Temple's inequality by Wick ordering in two dimensions

(a) A particle in two dimensions has H = −∇² + V with V = x⁴/4 + y⁴/5 − xy²/2 + x² (ħ²/2m = 1). E₀ is its lowest energy. Enclose E₀ from the mean and variance of H in a Gaussian.
(b) As in (a), with V = x⁴/4 + y⁴/5 − xy²/2 + x² + 4y².

Bounds are rounded outwards (lower ones down, upper ones up), and energy variances are rounded up. Gaps and percentages come from the rounded numbers as printed.

(a) The ground state is unchanged by every reversal of coordinates that keeps V; let E₁ be the next such level. With V₀ = x² + y²/4,
  V − V₀ = (1/4)(x² − 1)² + (1/5)(y² − 5x/4 − 5/8)² + (3/16)(x − 5/6)² − 11/24
V₀'s first such excited state is the one that grows as x times its Gaussian, at 1 + 1/2 + 2 = 7/2, so E₁ ≥ 7/2 − 11/24 > 3 = ρ. If E₁ ≥ ρ, then (H − E₀)(H − ρ) ≥ 0, so a state of mean energy η < ρ and variance σ² gives Temple's bounds η − σ²/(ρ − η) ≤ E₀ ≤ η.

If a Gaussian φ² gives x the variance α, the Wick powers :x²: = x² − α, :x³: = x³ − 3αx and :x⁴: = x⁴ − 6αx² + 3α² are orthogonal, with ⟨(:xⁿ:)²⟩ = n!αⁿ. Mixed powers are their products. In them, the constant term of Hφ/φ is η and the rest gives σ².

Take φ = e^(−x²/2 − y²/2), with variances (1/2, 1/2). Then
  Hφ/φ = x⁴/4 + y⁴/5 − xy²/2 − y² + 2
    = (1/4):x⁴: + (1/5):y⁴: − (1/2):xy²: + (3/4):x²: − (2/5):y²: − (1/4):x: + 147/80
  σ² = (1/4)²(3/2) + (1/5)²(3/2) + (1/2)²(1/4) + (3/4)²(1/2) + (2/5)²(1/2) + (1/4)²(1/2) ≤ 0.609
with 46% of that from :x²:. So η = 147/80 and E₀ ≥ 147/80 − 0.609/(3 − 147/80) = 16289/12400 > 1.313.

Take φ = e^(−5x²/8 − y²/2), with variances (2/5, 1/2). Then
  Hφ/φ = x⁴/4 + y⁴/5 − xy²/2 − 9x²/16 − y² + 9/4
    = (1/4):x⁴: + (1/5):y⁴: − (1/2):xy²: + (3/80):x²: − (2/5):y²: − (1/4):x: + 359/200
  σ² = (1/4)²(384/625) + (1/5)²(3/2) + (1/2)²(1/5) + (3/80)²(8/25) + (2/5)²(1/2) + (1/4)²(2/5) ≤ 0.254
with 31% of that from :y²:. So η = 359/200 and E₀ ≥ 359/200 − 0.254/(3 − 359/200) = 76359/48200 > 1.584.

So 1.584 ≤ E₀ ≤ 1.795, a gap of 12% of the zero-point energy. Numerically (uncertified) E₀ ≈ 1.7350. On the same scale the lower bounds 1.313 and 1.584 miss it by 24% and 8.7%, and the upper bounds 1.838 and 1.795 by 5.9% and 3.5%.

(b) With V₀ = 16x²/9 + 25y²/9,
  V − V₀ = (1/4)(x² − 2y²/3 − 14/9)² + (4/45)(y² + 5/24)² + (1/3)(xy − 3y/4)² + 23y²/48 − 263/432
V₀'s first such excited state is the one that grows as x times its Gaussian, at 4/3 + 5/3 + 8/3 = 17/3, so E₁ ≥ 17/3 − 263/432 > 5 = ρ.

Take φ = e^(−3x²/4 − y²), with variances (1/3, 1/4). Then
  Hφ/φ = x⁴/4 + y⁴/5 − xy²/2 − 5x²/4 + 7/2
    = (1/4):x⁴: + (1/5):y⁴: − (1/2):xy²: − (3/4):x²: + (3/10):y²: − (1/8):x: + 769/240
  σ² = (1/4)²(8/27) + (1/5)²(3/32) + (1/2)²(1/24) + (3/4)²(2/9) + (3/10)²(1/8) + (1/8)²(1/3) ≤ 0.175
with 71% of that from :x²:. So η = 769/240 and E₀ ≥ 769/240 − 0.175/(5 − 769/240) > 3.106.

Take φ = e^(−5x²/8 − 21y²/20), with variances (2/5, 5/21). Then
  Hφ/φ = x⁴/4 + y⁴/5 − xy²/2 − 9x²/16 − 41y²/100 + 67/20
    = (1/4):x⁴: + (1/5):y⁴: − (1/2):xy²: + (3/80):x²: − (87/700):y²: − (5/42):x: + 93533/29400
  σ² = (1/4)²(384/625) + (1/5)²(5000/64827) + (1/2)²(20/441) + (3/80)²(8/25) + (87/700)²(50/441) + (5/42)²(2/5) ≤ 0.0607
with 63% of that from :x⁴:. So η = 93533/29400 and E₀ ≥ 93533/29400 − 0.0607/(5 − 93533/29400) > 3.148.

So 3.148 ≤ E₀ ≤ 3.182, a gap of 1.1% of the zero-point energy. Numerically (uncertified) E₀ ≈ 3.1745. On the same scale the lower bounds 3.106 and 3.148 miss it by 2.2% and 0.83%, and the upper bounds 3.205 and 3.182 by 0.96% and 0.24%.